A Delsarte–Yudin test of the axes through the 2-element subsets of 8 objects as a ground state of 1/r³ on ℝP⁶

N = 28 undirected axes in ℝ⁷ act as classical particles. Two at an angle θ have the distance r = sin θ. The energy E sums 1/r³ over all 378 pairs, and E₀ is its minimum. The candidate is the axes through the vectors in ℝ⁸ with 2 entries 6 and 6 entries −2, normalized, in the hyperplane of zero sum.

Bounds are rounded outwards (lower ones down, upper ones up).

Each has squared length 96. Moving j of the positive entries, in C(2, j) C(6, j) ways, lowers the dot product by 64j, so the inner product of the unit vectors is 1 − (2/3)j. For axes these inner products are squared.

With t = cos²θ, a pair has f(t) = 1/(1 − t)^(3/2). The zonal polynomials of ℝP⁶ are P₁ = (7t − 1)/6, P₂ = (33t² − 18t + 1)/16, P₃ = (143t³ − 143t² + 33t − 1)/32, … Decimals are calculated from unrounded values, and then rounded.
t | partners n | f | P₁ | P₂ | P₃
1/9 | 27 | 1.1932427 | −1/27 | −1/27 | 25/729
So E/N = ½ Σ n f = 16.108776. The candidate's structure factors S_k = 1 + Σ n P_k are S₁ = 0, S₂ = 0, S₃ = 52/27, so it's a 2-design. Any configuration's S_k are sums of squares, and for h = Σ c_k P_k,
2E/N = 28c₀ − h(1) + Σ n (f − h) + Σ_(k≥1) c_k S_k.
A bound needs h ≤ f and c₁, c₂, … ≥ 0.

Equality needs h to touch f at the candidate's value of t, tangentially. That takes degree 1, which the design's strength covers. At t = 1/9, f = 1.1932427 and f′ = 2.013597, so the tangent is h = 1.2571664 + 1.7259403 P₁. The slack f − h = (t − 1/9)² f⁽²⁾(ξ)/2 is nonnegative, like every derivative of f.

Hence E₀/N ≥ (28c₀ − h(1))/2 ≈ (28 × 1.2571664 − 2.9831067)/2. Both slack sums vanish exactly on the candidate, so it is a ground state, and 16.10877 ≤ E₀/N ≤ 16.10878. Newton's products have no negative coefficient on P₁, P₂, …, so the proof works for every f with nonnegative derivatives: the candidate is universally optimal in Cohn and Kumar's sense.